N-representability conditions along a potential curve: starting from 5 electrons in 5 orbitals of the radical cation of 1,4-cyclohexadiene

We compare three geometries.
A. C₆H₈⁺, the radical cation of 1,4-cyclohexadiene (SMILES C1=CCC=CC1, with its heavy atoms numbered from the left). Bond lengths in Å: C1–C2, C4–C5 1.35; C5–H12 1.08.
B. C₆H₈⁺, the radical cation of 1,4-cyclohexadiene, with its C5–H12 bond stretched from 1.08 to 1.40 Å. Bond lengths in Å: C1–C2, C4–C5 1.35.
C. C₆H₈⁺, the radical cation of 1,4-cyclohexadiene, with its C5–H12 bond stretched from 1.08 to 2.30 Å. Bond lengths in Å: C1–C2, C4–C5 1.35.

We keep 5 electrons in 5 localized ROHF/6-31G orbitals of the doublet, and freeze the other 38. Filled in the mean field: 1 = σ(C5–H12), 2 = p(C1) + p(C2) − p(C4) − p(C5). Half filled: 3 = p(C1) + p(C2) + p(C4) + p(C5). Empty: 4 = π*(C4–C5), 5 = σ*(C5–H12).

H = Σ h_pq E_pq + ½ Σ (pq|rs)(E_pq E_rs − δ_qr E_ps), where E_pq = a_p†a_q + b_p†b_q, and a and b annihilate up and down electrons. Our bounds are for this finite model, defined by these rounded integrals, with h_pq = h_qp, (pq|rs) = (qp|rs) = (rs|pq) and all others zero. Repulsion integrals under 6 were replaced by their mean field. All energies are in millihartree. H leaves out the nuclear repulsion and the frozen electrons' energy, which change with the geometry, so only the gaps can be compared between geometries. Each integral is given at A/B/C.
h11 = −2360/−2096/−1692, h22 = −1639/−1618/−1580, h33 = −1526/−1495/−1445, h44 = −1555/−1505/−1425, h55 = −1436/−1530/−1493, h15 = −140/−168/−227, h23 = 185/170/143, h24 = −150/−134/−110, h34 = 134/114/87
(11|11) = 699/599/454, (11|22) = 269/257/236, (11|33) = 249/233/204, (11|44) = 401/372/325, (11|55) = 649/577/454, (22|22) = 321/321/324, (22|33) = 294/294/293, (22|44) = 327/334/346, (22|55) = 263/253/230, (33|33) = 282/282/283, (33|44) = 301/297/289, (33|55) = 245/229/199, (44|44) = 497/497/498, (44|55) = 391/367/316, (55|55) = 655/604/493
(12|12) = 10/9/8, (13|13) = 8/6/0, (14|14) = 26/23/18, (15|15) = 160/163/174, (23|23) = 102/102/101, (24|24) = 72/75/82, (25|25) = 6/6/0, (34|34) = 57/55/51, (45|45) = 18/17/14
(11|15) = 10/18/32, (11|23) = −97/−87/−71, (11|24) = 83/74/61, (11|34) = −74/−63/−47, (22|15) = 48/55/73, (22|23) = 0/−6/−16, (33|15) = 41/46/56, (33|23) = 0/0/10, (44|15) = 88/98/119, (44|23) = −120/−120/−120, (55|15) = −16/−13/−15, (55|23) = −92/−84/−67, (55|24) = 79/72/57, (55|34) = −70/−61/−45
(12|13) = −9/−8/−6, (12|14) = 16/14/11, (12|25) = 7/7/6, (12|35) = −6/−6/0, (12|45) = 11/11/9, (13|14) = −14/−11/−8, (13|25) = −6/0/0, (13|45) = −10/−9/−7, (14|25) = 11/10/9, (14|35) = −9/−9/−7, (14|45) = 19/18/15, (15|23) = −24/−27/−32, (15|24) = 27/31/36, (15|34) = −24/−26/−28, (24|34) = −64/−64/−64, (25|45) = 10/10/8, (35|45) = −9/−8/−6

We want one set of conditions that bounds the energy E of the lowest doublet well at all three geometries. Which are needed where? The variational 2-RDM (two-electron reduced density matrix) lower bound, or bootstrap, is a semidefinite program. Its unknowns are the one- and two-body moments (expectation values), and it minimizes ⟨H⟩ under conditions that the true state meets. The moments that it finds, the minimizer, need not be those of any state. They can be taken real, and averaged over spin rotations and the changes of orbitals' signs that leave H unchanged. For an open shell, averaging over rotations makes the program smaller but the bound weaker. We start with the sum rules ⟨N⟩ = 5, ⟨E_pq N⟩ = 5⟨E_pq⟩ and ⟨S²⟩ = ¾, and with ⟨O†O⟩ ≥ 0 for every O that removes two electrons (the P condition), adds two (Q) or moves one (G). At each step we try further conditions, going on to larger ones, up to a limit, if none gains much. We shortlist them by their results, and from that list keep the cheapest that lowers the largest gap at least half as much as the best.

For orbital 1, say, α1 = a1†a1, β1 = b1†b1, α1′ = 1 − α1, n1 = E11, m1 = 2 − n1, q1 = n1 − 1, S1 is its spin, and z1, s1 and d1 project on zero, single and double occupation. Numbers are computed in floating point unless they are called proved. Proved bounds are rounded outwards. Unproved energies and gains can be off by 1 in their last digit, as we round them so that they add up. Working uses the printed numbers, an expectation value given without working uses the unrounded moments, and a 0 may be a small number rounded.

The upper bounds come from trial states. Their main configurations are given as the number of electrons in each orbital, with their weights rounded down.
At A, the lowest doublet eigenvector is at −6505.446, with 22100 89.6%, 21200 6.8%, 20120 1.2%, 21020 1.1%, 02102 0.69%, 11111 0.12%.
At B, the lowest doublet eigenvector is at −6090.575, with 22100 90.7%, 21200 4.4%, 02102 1.7%, 20120 1.2%, 21020 1.0%, 11111 0.24%.
At C, the lowest doublet eigenvector is at −5480.172, with 22100 76.1%, 02102 9.6%, 21200 8.2%, 20120 1.4%, 01202 1.1%, 21020 1.0%.

Step 1. P, Q and G leave gaps of 2.995, 3.911 and 6.010.

We look at A. We show a few of the moments, rounded, in units of 10⁻⁴. We mostly pick ones that differ a lot from the trial state's, or that a test below depends on.
moment | meaning | trial state | minimizer
d4 | π*(C4–C5) doubly occupied | 249 | 271
s3 | orbital 3 singly occupied | 9180 | 9394
m1n4 | holes in σ(C5–H12) times electrons in π*(C4–C5) | 36 | 190
S3·S4 | spin correlation of orbital 3 and π*(C4–C5) | 0 | 38
S3·S5 | spin correlation of orbital 3 and σ*(C5–H12) | 0 | −62
E51² | a pair from σ(C5–H12) to σ*(C5–H12) | −1744 | −1847
E31E52 | electrons from σ(C5–H12) to orbital 3 and from orbital 2 to σ*(C5–H12) | −79 | 174
Against the trial state, the minimizer changes the terms of H that move no electrons by +1.72. Among the others, it saves most on moving a pair from σ(C5–H12) to σ*(C5–H12) (−1.64), then two electrons from σ(C5–H12) and orbital 2 to orbital 3 and σ*(C5–H12) (−0.67), then a pair from orbital 2 to π*(C4–C5) (−0.63).

To find the numbered tests, we scan thousands of simple inequalities at the minimizer, and pick a few that it breaks, favouring short ones with a large estimated gain.

(1) W = S2·S4 − S3·S4 vanishes unless π*(C4–C5) has an unpaired electron. If only orbital 2 has one too, W ≥ −¾, and if only 3 has, W ≥ −¼. If both have, W is 0 in the quartet and ±½√3 in the doublets. So, rounding down, W ≥ −⅞ s4.
⟨⅞ s4 + S2·S4 − S3·S4⟩ = ⅞(3) + (−9) − 38 ≈ −44, which is impossible. The trial state gives 12.5. Mixing in 44/56.5 ≈ 78% of the trial state would repair it, so alone it can close at most that much of the gap.

We look at B.
moment | meaning | trial state | minimizer
s3 | orbital 3 singly occupied | 9410 | 9622
m1n5 | holes in σ(C5–H12) times electrons in σ*(C5–H12) | 817 | 927
S1·S3 | spin correlation of σ(C5–H12) and orbital 3 | −4 | −71
E42² | a pair from orbital 2 to π*(C4–C5) | −2196 | −2349
E51² | a pair from σ(C5–H12) to σ*(C5–H12) | −2726 | −2844
Against the trial state, the minimizer changes the terms of H that move no electrons by +2.85. Among the others, it saves most on moving a pair from σ(C5–H12) to σ*(C5–H12) (−1.92), then a pair from orbital 2 to π*(C4–C5) (−1.15), then two electrons from orbitals 2 and 3 to π*(C4–C5) (−0.85).

(2) An odd number of electrons in σ(C5–H12), orbital 3 and σ*(C5–H12) leaves a net spin. With Y = m1 + q3 − n5 and T = S1 + S3 + S5, Y + 2Tz is odd, so its square is at least 1, and averaging over rotations gives 3Y² + 4T² ≥ 3.
⟨Y²⟩ = ⟨1 + m1 + n5 + 2 z1 − s3 + 2 d5 + 2 m1q3 − 2 m1n5 − 2 q3n5⟩ = 10000 + 489 + 479 + 2(231) − 9622 + 2(215) + 2(−4) − 2(927) − 2(10) = 356
⟨T²⟩ = ⟨¾ s1 + ¾ s3 + ¾ s5 + 2 S1·S3 + 2 S1·S5 + 2 S3·S5⟩ = ¾(27) + ¾(9622) + ¾(49) + 2(−71) + 2(−22) + 2(−47) = 6993.5
⟨3Y² + 4T² − 3⟩ = 3(356) + 4(6993.5) − 30000 = −958, which is impossible. The trial state gives 152.

We look at C.
moment | meaning | trial state | minimizer
n4 | electrons in π*(C4–C5) | 678 | 763
m2n4 | holes in orbital 2 times electrons in π*(C4–C5) | 1005 | 1308
S1·S3 | spin correlation of σ(C5–H12) and orbital 3 | −13 | −460
S3·S5 | spin correlation of orbital 3 and σ*(C5–H12) | −5 | 337
E31E52 | electrons from σ(C5–H12) to orbital 3 and from orbital 2 to σ*(C5–H12) | −611 | −1287
Against the trial state, the minimizer changes the terms of H that move no electrons by +3.43. Among the others, it saves most on moving two electrons from σ(C5–H12) and orbital 2 to orbital 3 and σ*(C5–H12) (−3.82), then a pair from orbital 2 to π*(C4–C5) (−2.59), then two electrons from orbitals 2 and 3 to π*(C4–C5) (−1.59).

Erdahl's T1 condition is ⟨O†O + OO†⟩ ≥ 0 for any sum O of products of three annihilators. The three-body terms cancel.
(3) This tests a diagonal element of T1 on orbital 2 and π*(C4–C5), with u = a2b2a4, writing (u,v) for ⟨u†v + vu†⟩.
(u,u) = ⟨α2β2α4 + α2′β2′α4′⟩ = ⟨½ n4 + z2 − ½ m2n4⟩ = ½(763) + 219 − ½(1308) = −53.5, which is impossible. The trial state gives 11.3.

(4) The spin of orbital 3 can couple to σ(C5–H12) only while that holds one electron, and S1·S3 is −¾ in a singlet and ¼ in a triplet. So S1·S3 ≥ −¾ s1.
⟨¾ s1 + S1·S3⟩ = ¾(177) + (−460) ≈ −327, which is impossible. The trial state gives 130. So alone it can close at most 327/457 ≈ 72% of the gap.

T2 is like T1, but for products of a creator followed by two annihilators. Braces limit O to some orbitals. Three sets in braces give the orbitals for each of O's three factors. Doublet or quartet limits O to that spin. We can ask that a few orbitals have a positive reduced density matrix, with only the electron numbers and spins that the other orbitals can complete. Its higher moments are new unknowns, shared with any other condition on those orbitals.
A condition's cost is its number of Lagrange multipliers: one for an equation or inequality, and r(r + 1)/2 for each spin block with r rows, which makes 1000 for P, Q and G. Its gain is the rise in the bound when we add it and solve again.
To search for good orbitals for a type of condition, we estimate the gains of many choices at one geometry, solve with up to three of the most promising, and list the best at that geometry. Other candidates may just take the orbitals of a numbered test. In all we solve with 33 conditions, and list 15. From a long list like this one we also drop some at random, but never the best of all at that geometry.
condition | cost | gain at A | gain at B | gain at C | largest gap
(1) alone | 1 | 0.060 | 0.055 | 0.014 | 5.996
T1 on {2}{2}{4} | 1 | 0.008 | 0.018 | 0.158 | 5.852
(4) alone | 1 | 0.004 | 0.008 | 0.125 | 5.885
T1 on {2,4} | 3 | 0.009 | 0.019 | 0.159 | 5.851
density matrix of {3,4} | 15 | 0.103 | 0.177 | 0.360 | 5.650
density matrix of {2,3} | 15 | 0.090 | 0.171 | 0.310 | 5.700
T1 on {2,3,4} | 37 | 0.328 | 0.449 | 0.579 | 5.431
doublet T1 on {5}{4,5}{1,2,3} | 45 | 0.613 | 0.633 | 0.469 | 5.541
quartet T2 on {2,3,4}†{1,5}{4,5} | 45 | 0.261 | 0.254 | 0.311 | 5.699
density matrix of {2,3,4} | 103 | 0.568 | 0.627 | 0.768 | 5.242
density matrix of {1,3,5} | 103 | 0.205 | 0.282 | 0.407 | 5.603
T1 on {2,3,4,5} | 220 | 0.405 | 0.513 | 0.754 | 5.256
quartet T2 on {1,4,5}†{3,4,5}{1,2,4,5} | 378 | 1.191 | 1.755 | 2.289 | 3.721
T1 on {1,2,5}{1,2,5}{2,3,4,5} | 379 | 1.674 | 1.790 | 2.016 | 3.994
T2 on {2,3,4} | 423 | 0.299 | 0.375 | 0.458 | 5.552
We keep quartet T2 on {1,4,5}†{3,4,5}{1,2,4,5}, and the gaps become 1.804, 2.156 and 3.721.

Step 2. The largest gap is at C.
moment | meaning | trial state | minimizer
m1n5 | holes in σ(C5–H12) times electrons in σ*(C5–H12) | 4671 | 4829
S1·S3 | spin correlation of σ(C5–H12) and orbital 3 | −13 | −138
S3·S4 | spin correlation of orbital 3 and π*(C4–C5) | 3 | 95
E31E12 | electrons from σ(C5–H12) to orbital 3 and from orbital 2 to σ(C5–H12) | −403 | 339
E31E52 | electrons from σ(C5–H12) to orbital 3 and from orbital 2 to σ*(C5–H12) | −611 | −1107

(5) X = m1 − n5, or 2 less the electrons in σ(C5–H12) and σ*(C5–H12), takes integer values, so X² ≥ X.
⟨X⟩ = ⟨m1 − n5⟩ = 2584 − 2508 = 76
⟨X²⟩ = ⟨m1 + n5 + 2 z1 + 2 d5 − 2 m1n5⟩ = 2584 + 2508 + 2(1149) + 2(1143) − 2(4829) = 18
⟨½X(X − 1)⟩ = ½(18) − ½(76) = −29, which is impossible. The trial state gives 1.7.

(6) This tests the amplitude for moving an electron from orbital 2 to orbital 3 with the T1 operators u = a1a2a5 and v = a1a3a5.
(u,u) = ⟨α1α2α5 + α1′α2′α5′⟩ = ⟨½ n5 + ¼ m1m2 − ¼ m1n5 − ¼ m2n5 + ⅓ S1·S2 + ⅓ S1·S5 + ⅓ S2·S5⟩ = ½(2508) + ¼(529) − ¼(4829) − ¼(441) + ⅓(−122) + ⅓(−70) + ⅓(−26) ≈ −3.9, which is already impossible
(v,v) = ⟨α1α3α5 + α1′α3′α5′⟩ = ⟨¼ m1 + ¼ n5 − ¼ m1q3 − ¼ m1n5 + ¼ q3n5 + ⅓ S1·S3 + ⅓ S1·S5 + ⅓ S3·S5⟩ = ¼(2584) + ¼(2508) − ¼(95) − ¼(4829) + ¼(116) + ⅓(−138) + ⅓(−70) + ⅓(38) ≈ 14.3
(u,v) = ⟨−a3†a2α1′ + a3†a2α5⟩ = ⟨−⅙ E32m1 + ⅙ E32n5 − ⅙ E31E12 − ⅙ E52E35⟩ = −⅙(−201) + ⅙(−266) − ⅙(339) − ⅙(234) ≈ −106
For O = u + v, (O,O) = −3.9 + 14.3 + 2(−106) ≈ −202, which is impossible. The trial state gives 43.

We solve with 19 conditions, and list 10.
condition | cost | gain at A | gain at B | gain at C | largest gap
(5) for every choice of orbitals | 10 | 0.098 | 0.108 | 0.028 | 3.693
density matrix of {1,5} | 15 | 0.098 | 0.108 | 0.028 | 3.693
(6) for every choice of orbitals | 30 | 0.008 | 0.092 | 0.231 | 3.490
doublet T1 on {5}{1,3,4}{1,3,4} | 45 | 0.653 | 0.438 | 0.043 | 3.678
T2 on {2,3,4}†{5}{1,5} | 51 | 0.399 | 0.397 | 0.654 | 3.067
quartet T2 on {1,2}†{1,3,5}{2,3,5} | 78 | 0.113 | 0.169 | 0.258 | 3.463
T1 on {1,2,3,5} | 220 | 0.068 | 0.233 | 0.388 | 3.333
quartet T2 on {2,3,4}†{2,4,5}{1,3,4,5} | 378 | 0.225 | 0.321 | 0.334 | 3.387
doublet T1 on {1,4}{2,4,5}{1,2,3,4} | 378 | 1.018 | 0.860 | 1.194 | 2.527
T2 on {1,2,3} | 423 | 0.023 | 0.108 | 0.155 | 3.566
We keep T2 on {2,3,4}†{5}{1,5}, and the gaps become 1.405, 1.759 and 3.067.

Step 3. The largest gap is at C.
moment | meaning | trial state | minimizer
d4 | π*(C4–C5) doubly occupied | 295 | 299
m1n5 | holes in σ(C5–H12) times electrons in σ*(C5–H12) | 4671 | 4814
S1·S3 | spin correlation of σ(C5–H12) and orbital 3 | −13 | −127
S3·S4 | spin correlation of orbital 3 and π*(C4–C5) | 3 | 73
E51E32 | electrons from σ(C5–H12) to σ*(C5–H12) and from orbital 2 to orbital 3 | 694 | 1204

(7) W = S4·S5 − 2 S3·S4 vanishes unless π*(C4–C5) has an unpaired electron. If only orbital 5 has one too, W ≥ −¾, and if only 3 has, W ≥ −½. If both have, W is −¼ in the quartet and ¼ ± ½√7 in the doublets. So, rounding down, W ≥ −(9/8) s4.
⟨(9/8) s4 + S4·S5 − 2 S3·S4⟩ = (9/8)(93) + (−59) − 2(73) ≈ −100, which is impossible. The trial state gives 30. So alone it can close at most 100/130 ≈ 77% of the gap.

(8) This tests a diagonal element of T1 on σ(C5–H12) and σ*(C5–H12), with u = a1b1a5.
(u,u) = ⟨α1β1α5 + α1′β1′α5′⟩ = ⟨½ n5 + z1 − ½ m1n5⟩ = ½(2493) + 1133 − ½(4814) = −27.5, which is impossible. The trial state gives 1.3.

We solve with 24 conditions, and list 12.
condition | cost | gain at A | gain at B | gain at C | largest gap
(8) alone | 1 | 0.000 | 0.002 | 0.062 | 3.005
(7) alone | 1 | 0.055 | 0.019 | 0.013 | 3.054
T1 on {1}{1}{5} | 1 | 0.000 | 0.002 | 0.062 | 3.005
quartet T2 on {1,2,3,5}†{1,5}{2,5} | 78 | 0.037 | 0.068 | 0.029 | 3.038
density matrix of {3,4,5} | 103 | 0.115 | 0.078 | 0.145 | 2.922
density matrix of {1,4,5} | 103 | 0.338 | 0.354 | 0.360 | 2.707
T2 on {1,2,3}†{1}{2,3,4,5} | 378 | 0.103 | 0.071 | 0.040 | 3.027
T2 on {1,4}†{1,4}{2,3,5} | 378 | 0.091 | 0.109 | 0.076 | 2.991
doublet T1 on {4,5}{1,2,3}{1,2,4,5} | 406 | 0.605 | 0.528 | 0.646 | 2.421
density matrices of {1,2,5}, {1,3,4}, {1,4,5} and {2,3,4} | 412 | 0.761 | 0.764 | 0.782 | 2.285
T2 on {2,3,4} | 423 | 0.132 | 0.142 | 0.120 | 2.947
all of T1 | 875 | 0.984 | 1.016 | 1.066 | 2.001
We keep doublet T1 on {4,5}{1,2,3}{1,2,4,5}, and the gaps become 0.800, 1.231 and 2.421.

Step 4. The largest gap is at C.
moment | meaning | trial state | minimizer
m2 | holes in orbital 2 | 1526 | 1368
q3 | excess electrons in orbital 3 | 850 | 725
s3 | orbital 3 singly occupied | 8870 | 9072
E51E32 | electrons from σ(C5–H12) to σ*(C5–H12) and from orbital 2 to orbital 3 | 694 | 1152
E51E42 | electrons from σ(C5–H12) to σ*(C5–H12) and from orbital 2 to π*(C4–C5) | −715 | −958

T2′ extends T2 by letting each of its two squares add its own single annihilators, on any of the same orbitals, to O.
We solve with 12 conditions, and list 7.
condition | cost | gain at A | gain at B | gain at C | largest gap
density matrices of {1,2,5}, {1,4,5}, {2,3,4} and {3,4,5} | 412 | 0.294 | 0.383 | 0.355 | 2.066
T2 on {2,3,4} | 423 | 0.038 | 0.097 | 0.012 | 2.409
density matrix of {1,2,3,5} | 750 | 0.256 | 0.366 | 0.747 | 1.674
doublet T1 | 820 | 0.370 | 0.485 | 0.420 | 2.001
quartet T2 on {1,2,3,4}†{1,3,4,5}{2,3,4,5} | 820 | 0.133 | 0.183 | 0.292 | 2.129
all of T1 | 875 | 0.379 | 0.488 | 0.420 | 2.001
T2′ on {1,2,3,4,5}†{1,3,5}{2,4,5} | 5380 | 0.421 | 0.585 | 1.299 | 1.122
We keep the density matrix of {1,2,3,5}, and the gaps become 0.544, 0.865 and 1.674.

Step 5. The largest gap is at C.
moment | meaning | trial state | minimizer
m2 | holes in orbital 2 | 1526 | 1374
s3 | orbital 3 singly occupied | 8870 | 9031
S3·S4 | spin correlation of orbital 3 and π*(C4–C5) | 3 | 14
E51E32 | electrons from σ(C5–H12) to σ*(C5–H12) and from orbital 2 to orbital 3 | 694 | 923
E51E43 | electrons from σ(C5–H12) to σ*(C5–H12) and from orbital 3 to π*(C4–C5) | 404 | 730

(9) This tests the amplitude for moving an electron from orbital 3 to π*(C4–C5) with the T1 operators u = a2a3b4, v = a2b3a4 and w = a2a3b3.
(u,u) = ⟨α2α3β4 + α2′α3′β4′⟩ = ⟨¼ m2 + ¼ n4 − ¼ m2q3 − ¼ m2n4 + ¼ q3n4 + ⅓ S2·S3 − ⅓ S2·S4 − ⅓ S3·S4⟩ = 15
(v,v) = ⟨α2β3α4 + α2′β3′α4′⟩ = ⟨¼ m2 + ¼ n4 − ¼ m2q3 − ¼ m2n4 + ¼ q3n4 − ⅓ S2·S3 + ⅓ S2·S4 − ⅓ S3·S4⟩ = 12
(w,w) = ⟨α2α3β3 + α2′α3′β3′⟩ = ⟨½ + ½ q3 − ½ s3 − ½ m2q3⟩ = 476
(u,v) = ⟨−a3†b4†b3a4⟩ = ⟨⅔ S3·S4⟩ = 9
(u,w) = ⟨−b4†b3α2′ + b4†b3α3⟩ = ⟨½ E43 − ½ E43m3 − ⅓ E43m2 + ⅙ E42E23⟩ = −66
(v,w) = ⟨a4†a3α2′ − a4†a3β3⟩ = ⟨−½ E43 + ½ E43m3 + ⅙ E43m2 + ⅙ E42E23⟩ = 46
For O = 6u − 6v + w, (O,O) = 36(15) + 36(12) + 476 − 72(9) + 12(−66) − 12(46) = −544, which is impossible. The trial state gives 1200.

We solve with 8 conditions, and list 7.
condition | cost | gain at A | gain at B | gain at C | largest gap
T1 on {2,3,4} | 37 | 0.021 | 0.050 | 0.056 | 1.618
(9) for every choice of orbitals | 60 | 0.000 | 0.000 | 0.012 | 1.662
density matrix of {1,2,3,4} | 750 | 0.313 | 0.426 | 0.325 | 1.349
doublet T1 | 820 | 0.212 | 0.257 | 0.383 | 1.291
all of T1 | 875 | 0.228 | 0.272 | 0.383 | 1.291
quartet T2 | 1275 | 0.142 | 0.113 | 0.276 | 1.398
T2 on {1,2,3,4,5}†{1,4,5}{2,3,4,5} | 6085 | 0.323 | 0.475 | 1.027 | 0.647
We keep T2 on {1,2,3,4,5}†{1,4,5}{2,3,4,5}, and the gaps become 0.221, 0.390 and 0.647.

The non-parallelity error, the largest gap less the smallest, has gone from 3.015 to 0.426. For comparison, P, Q and G would leave 0.466, 0.907 and 2.596 with all of T1 at a cost of 875, or 0.031, 0.123 and 0.504 with all of T2′ at a cost of 10455.

For the member of the multiplet with Sz = S, which S₊ annihilates, instead of the average over rotations, P, Q and G alone would cost 2795 and leave an energy gap of 1.894 at A, 2.499 at B and 4.229 at C.

For the conditions that we kept, the Lagrange multipliers write H as a constant plus terms with nonnegative expectation values (a sum-of-squares certificate, too long to print). Rounding them and the trial states, checking in exact arithmetic and rounding the result outwards proves −6505.667 ≤ E(A) ≤ −6505.445, −6090.965 ≤ E(B) ≤ −6090.574 and −5480.820 ≤ E(C) ≤ −5480.172.
Evaluating the certificate in the trial state shows where the remaining gap at C is, rounded so as to add up: 0.035 in P, 0.002 in Q, 0.215 in G, 0.027 in doublet T1 on {4,5}{1,2,3}{1,2,4,5}, 0.093 in the density matrix of {1,2,3,5} and 0.275 in T2 on {1,2,3,4,5}†{1,4,5}{2,3,4,5}. The other conditions have under 0.001 each.